A ferromagnet with one antiferromagnetic bond on an open ladder of four rungs

For spins ½, Dᵢⱼ = 1/4 − Sᵢ·Sⱼ projects a pair on its singlet. Up to which K is the polarized state, of energy 0, a ground state?
  (a) H = D₁₂ + 2D₂₄ + 2D₃₄ + D₃₅ + D₄₆ + 2D₅₆ + 2D₅₇ + 2D₆₈ + D₇₈ − K·D₁₃
  (b) H = D₁₂ + 4D₂₄ + D₃₄ + D₃₅ + 2D₄₆ + 2D₅₆ + 4D₅₇ + D₆₈ + D₇₈ − K·D₁₃
  (c) H = 2D₁₂ + 2D₁₃ + 2D₂₄ + 2D₃₄ + D₃₅ + D₄₆ + 2D₅₆ + 2D₆₈ + 2D₇₈ − K·D₅₇
  (d) H = 2D₁₂ + D₁₃ + D₂₄ + D₃₄ + 2D₄₆ + D₅₆ + D₅₇ + D₆₈ + 2D₇₈ − K·D₃₅

Bounds are rounded outwards (lower ones down, upper ones up).

(a) By the octopus inequality of Caputo, Liggett and Richthammer, a star of positive couplings obeys Σᵢ JᵢDₖᵢ ≥ Σ JᵢJⱼDᵢⱼ/ΣJ, summed over the pairs of its ends, just as a star of conductances equals a mesh. Remove sites 2, 7, 8, 5, 6 and 4 in turn:
  D₁₂ + 2D₂₄ ≥ (2/3)D₁₄
  2D₅₇ + D₇₈ ≥ (2/3)D₅₈
  (2/3)D₅₈ + 2D₆₈ ≥ (1/2)D₅₆, making (5/2)D₅₆
  D₃₅ + (5/2)D₅₆ ≥ (5/7)D₃₆
  (5/7)D₃₆ + D₄₆ ≥ (5/12)D₃₄, making (29/12)D₃₄
  (2/3)D₁₄ + (29/12)D₃₄ ≥ (58/111)D₁₃
So H ≥ (58/111 − K)D₁₃, whatever the number of flipped spins.

One flipped spin with amplitudes cᵢ has 2⟨ψ|Dᵢⱼ|ψ⟩ = (cᵢ − cⱼ)². Take the network's voltages, in reverse order: c₁ = 111, c₃ = 0,
  c₄ = (29c₃ + 8c₁)/37 = 24
  c₆ = (7c₄ + 5c₃)/12 = 14
  c₅ = (2c₃ + 5c₆)/7 = 10
  c₈ = (3c₆ + c₅)/4 = 13
  c₇ = (2c₅ + c₈)/3 = 11
  c₂ = (c₁ + 2c₄)/3 = 53
Then 2⟨ψ|H|ψ⟩ = 58² + 2·29² + 2·24² + 10² + 10² + 2·4² + 2·1² + 2·1² + 2² − 111²K = 6438 − 12321K. The threshold is exactly K = 58/111 ≈ 0.5225.

Subtracting the mean of c leaves this unchanged, and makes the squared norm 16292 − 236²/8 = 9330. At K = 1, then, the ground-state energy is at least 58/111 − 1 = −53/111 ≥ −0.4775 and at most (6438 − 12321)/(2·9330) = −1961/6220 ≤ −0.3152. Numerically (uncertified) it is −0.364.

(b) Remove sites 2, 7, 8, 5, 6 and 4 in turn:
  D₁₂ + 4D₂₄ ≥ (4/5)D₁₄
  4D₅₇ + D₇₈ ≥ (4/5)D₅₈
  (4/5)D₅₈ + D₆₈ ≥ (4/9)D₅₆, making (22/9)D₅₆
  D₃₅ + (22/9)D₅₆ ≥ (22/31)D₃₆
  (22/31)D₃₆ + 2D₄₆ ≥ (11/21)D₃₄, making (32/21)D₃₄
  (4/5)D₁₄ + (32/21)D₃₄ ≥ (32/61)D₁₃
So H ≥ (32/61 − K)D₁₃.

The voltages are c₁ = 122, c₃ = 0,
  c₄ = (40c₃ + 21c₁)/61 = 42
  c₆ = (31c₄ + 11c₃)/42 = 31
  c₅ = (9c₃ + 22c₆)/31 = 22
  c₈ = (5c₆ + 4c₅)/9 = 27
  c₇ = (4c₅ + c₈)/5 = 23
  c₂ = (c₁ + 4c₄)/5 = 58
Then 2⟨ψ|H|ψ⟩ = 64² + 4·16² + 42² + 22² + 2·11² + 2·9² + 4·1² + 4² + 4² − 122²K = 7808 − 14884K. The threshold is exactly K = 32/61 ≈ 0.5246.

The squared norm becomes 22715 − 325²/8 = 76095/8. At K = 1, then, the ground-state energy is at least 32/61 − 1 = −29/61 ≥ −0.4755 and at most (7808 − 14884)/(2·(76095/8)) ≤ −0.3719. Numerically it is −0.407.

(c) Remove sites 1, 2, 3, 4, 6 and 8 in turn:
  2D₁₂ + 2D₁₃ ≥ D₂₃
  D₂₃ + 2D₂₄ ≥ (2/3)D₃₄, making (8/3)D₃₄
  (8/3)D₃₄ + D₃₅ ≥ (8/11)D₄₅
  (8/11)D₄₅ + D₄₆ ≥ (8/19)D₅₆, making (46/19)D₅₆
  (46/19)D₅₆ + 2D₆₈ ≥ (23/21)D₅₈
  (23/21)D₅₈ + 2D₇₈ ≥ (46/65)D₅₇
So H ≥ (46/65 − K)D₅₇.

The voltages are c₅ = 65, c₇ = 0,
  c₈ = (42c₇ + 23c₅)/65 = 23
  c₆ = (23c₅ + 19c₈)/42 = 46
  c₄ = (11c₆ + 8c₅)/19 = 54
  c₃ = (8c₄ + 3c₅)/11 = 57
  c₂ = (2c₄ + c₃)/3 = 55
  c₁ = (c₂ + c₃)/2 = 56
Then 2⟨ψ|H|ψ⟩ = 2·1² + 2·1² + 2·1² + 2·3² + 8² + 8² + 2·19² + 2·23² + 2·23² − 65²K = 2990 − 4225K. The threshold is exactly K = 46/65 ≈ 0.7077.

The squared norm becomes 19196 − 356²/8 = 3354. At K = 1, then, the ground-state energy is at least 46/65 − 1 = −19/65 ≥ −0.2924 and at most (2990 − 4225)/(2·3354) = −95/516 ≤ −0.1841. Numerically it is −0.205.

(d) Remove sites 1, 2, 4, 7, 8 and 6 in turn:
  2D₁₂ + D₁₃ ≥ (2/3)D₂₃
  (2/3)D₂₃ + D₂₄ ≥ (2/5)D₃₄, making (7/5)D₃₄
  (7/5)D₃₄ + 2D₄₆ ≥ (14/17)D₃₆
  D₅₇ + 2D₇₈ ≥ (2/3)D₅₈
  (2/3)D₅₈ + D₆₈ ≥ (2/5)D₅₆, making (7/5)D₅₆
  (14/17)D₃₆ + (7/5)D₅₆ ≥ (14/27)D₃₅
So H ≥ (14/27 − K)D₃₅.

The voltages are c₃ = 27, c₅ = 0,
  c₆ = (17c₅ + 10c₃)/27 = 10
  c₈ = (3c₆ + 2c₅)/5 = 6
  c₇ = (c₅ + 2c₈)/3 = 4
  c₄ = (7c₃ + 10c₆)/17 = 17
  c₂ = (3c₄ + 2c₃)/5 = 21
  c₁ = (2c₂ + c₃)/3 = 23
Then 2⟨ψ|H|ψ⟩ = 2·2² + 4² + 4² + 10² + 2·7² + 10² + 4² + 4² + 2·2² − 27²K = 378 − 729K. The threshold is exactly K = 14/27 ≈ 0.5185.

The squared norm becomes 2140 − 108²/8 = 682. At K = 1, then, the ground-state energy is at least 14/27 − 1 = −13/27 ≥ −0.4815 and at most (378 − 729)/(2·682) = −351/1364 ≤ −0.2573. Numerically it is −0.316.